Rydberg blockade on a 13-site patch of the honeycomb lattice, at detuning Δ = −1

13 atoms sit on a triangular grid of spacing 1 (dots are empty):
   .   .   1
 2   3   .   4
   .   5   6
 .   7   .   .
   .   8   9
10  11   .  12
   .   .  13
A radius of 1.9 blockades 28 pairs. No such pair may be doubly excited. In units of half the Rabi frequency, H = −Σ σˣᵢ − Δk on the allowed configurations, where k counts excited atoms and Δ = −1. Bound the lowest energy E₀.

Bounds, including those on Hψ/ψ, ⟨k⟩ and the cliques' levels, are rounded outwards (lower ones down, upper ones up). Widths come from the printed bounds.

Keeping the blockade only inside the cliques {1,4,6}, {2,3,5}, {7,8,9,11}, {10}, {12,13} enlarges the space, which can only lower the energy. Each clique is then a superatom whose drive grows as √size, with lowest level −(−1 + √(1 + 4×4))/2 > −1.562, −(−1 + √(1 + 4×3))/2 > −1.303, −(−1 + √(1 + 4×2))/2 = −1 and −(−1 + √(1 + 4×1))/2 > −0.619, so E₀ ≥ −1.562 − 2×1.303 − 1 − 0.619 = −5.787.

Off-diagonal elements are ≤ 0, so E₀ ≥ min Hψ/ψ for any ψ > 0 (Barta). The N(k) configurations with k excitations leave at most F(k) atoms free to be excited. Take ψ = 0.46ᵏ. Then Hψ/ψ (last column) is lowest for an excited set that leaves the most free:
k | N | such a set | its free atoms | F | −k/0.46 + k − 0.46F ≥
0 | 1 | {} | {1…13} | 13 | −5.98
1 | 13 | {2} | {1,4,6…13} | 10 | −5.78
2 | 50 | {1,2} | {7…13} | 7 | −5.57
3 | 69 | {1,2,10} | {7,9,12,13} | 4 | −5.37
4 | 35 | {1,2,7,10} | {12,13} | 2 | −5.62
5 | 4 | {1,2,7,10,12} | {} | 0 | −5.87
So this ψ gives E₀ ≥ −5.98. From above, ψ = 0.4ᵏ weights the rows by N×0.16ᵏ ≈ 1, 2.08, 1.28, 0.283, 0.0229, 0.000419. The unrounded weights give ⟨k⟩ ≥ 1.196, so E₀ ≤ −(−1 + 2/0.4)⟨k⟩ ≤ −4.78.

Now let ψ be any function of k. Barta gives E₀ ≥ −5.67 if every ratio r(k) = ψ(k+1)/ψ(k) has F(k)r(k) ≤ 5.67 + k − k/r(k−1). Rounding each down:
  r(0) = 5.67/13 → 0.436
  r(1) = (5.67 + 1 − 1/0.436)/10 → 0.437
  r(2) = (5.67 + 2 − 2/0.437)/7 → 0.441
  r(3) = (5.67 + 3 − 3/0.441)/4 → 0.466
  r(4) = (5.67 + 4 − 4/0.466)/2 → 0.543
and finally 5.67 + 5 − 5/0.543 ≈ 1.5 ≥ 0. This is a tridiagonal eigenproblem with squared off-diagonals (k+1)F(k) = 13, 20, 21, 16, 10. Rayleigh's upper bound replaces F(k) by its mean (k+1)N(k+1)/N(k), giving 13, 2²×50/13 ≈ 15.4, 3²×69/50 ≈ 12.4, 4²×35/69 ≈ 8.12, 5²×4/35 ≈ 2.86.

Or each excited atom brings its own factor:
atoms | neighbours | factor | true occupation ≈
2, 10 | 2: {3,5} | 0.53 | 0.18
1, 13 | 1: {3,4,6} | 0.47 | 0.12
4, 12 | 4: {1,5,6} | 0.47 | 0.13
3, 11 | 3: {1,2,5,6,7} | 0.38 | 0.06
5, 8 | 5: {2,3,4,6,7,8} | 0.38 | 0.05
6, 9 | 6: {1,3,4,5,7,9} | 0.35 | 0.05
7 | 7: {3,5,6,8,9,11} | 0.4 | 0.09
Of the 172 configurations, none is worse than the first of these three:
  none excited, all free: −4×0.47 − 2×0.53 − 4×0.38 − 2×0.35 − 0.4 ≥ −5.560
  {2,4,7,10,12} excited, none free: 5 − 2/0.53 − 2/0.47 − 1/0.4 ≥ −5.529
  {1,2,7,10,12} excited, none free: 5 − 2/0.47 − 2/0.53 − 1/0.4 ≥ −5.529
So E₀ ≥ −5.560, against −5.98 with one factor.

Barta's and Rayleigh's bounds, each optimized separately, with parameters counted after symmetry and widths relative to the 4.8934 that driving provably gains:
  ψ(k), from the two tridiagonal eigenvalues (5 parameters): [−5.6602, −4.7974], 18%
  a factor per excited atom (7 parameters): [−5.5437, −4.8841], 13%
  × a function of k (11 parameters): [−5.1924, −4.8872], 6.2%
  × a factor per free atom (17 parameters): [−4.9270, −4.8933], 0.69%
  × pair factors at distance 2 in the blockade graph (30 parameters): [−4.9052, −4.8933], 0.24%
  eigenvector (all 172 configurations): [−4.8935, −4.8934]

Eigenvectors also give E₀ ≥ −4.5906 at Δ = −1.25 and −5.23 at −0.75. By concavity in Δ, the ground state's ⟨k⟩ lies between 4(4.8934 − 4.5906) = 1.2112 and 4(5.23 − 4.8934) = 1.3464.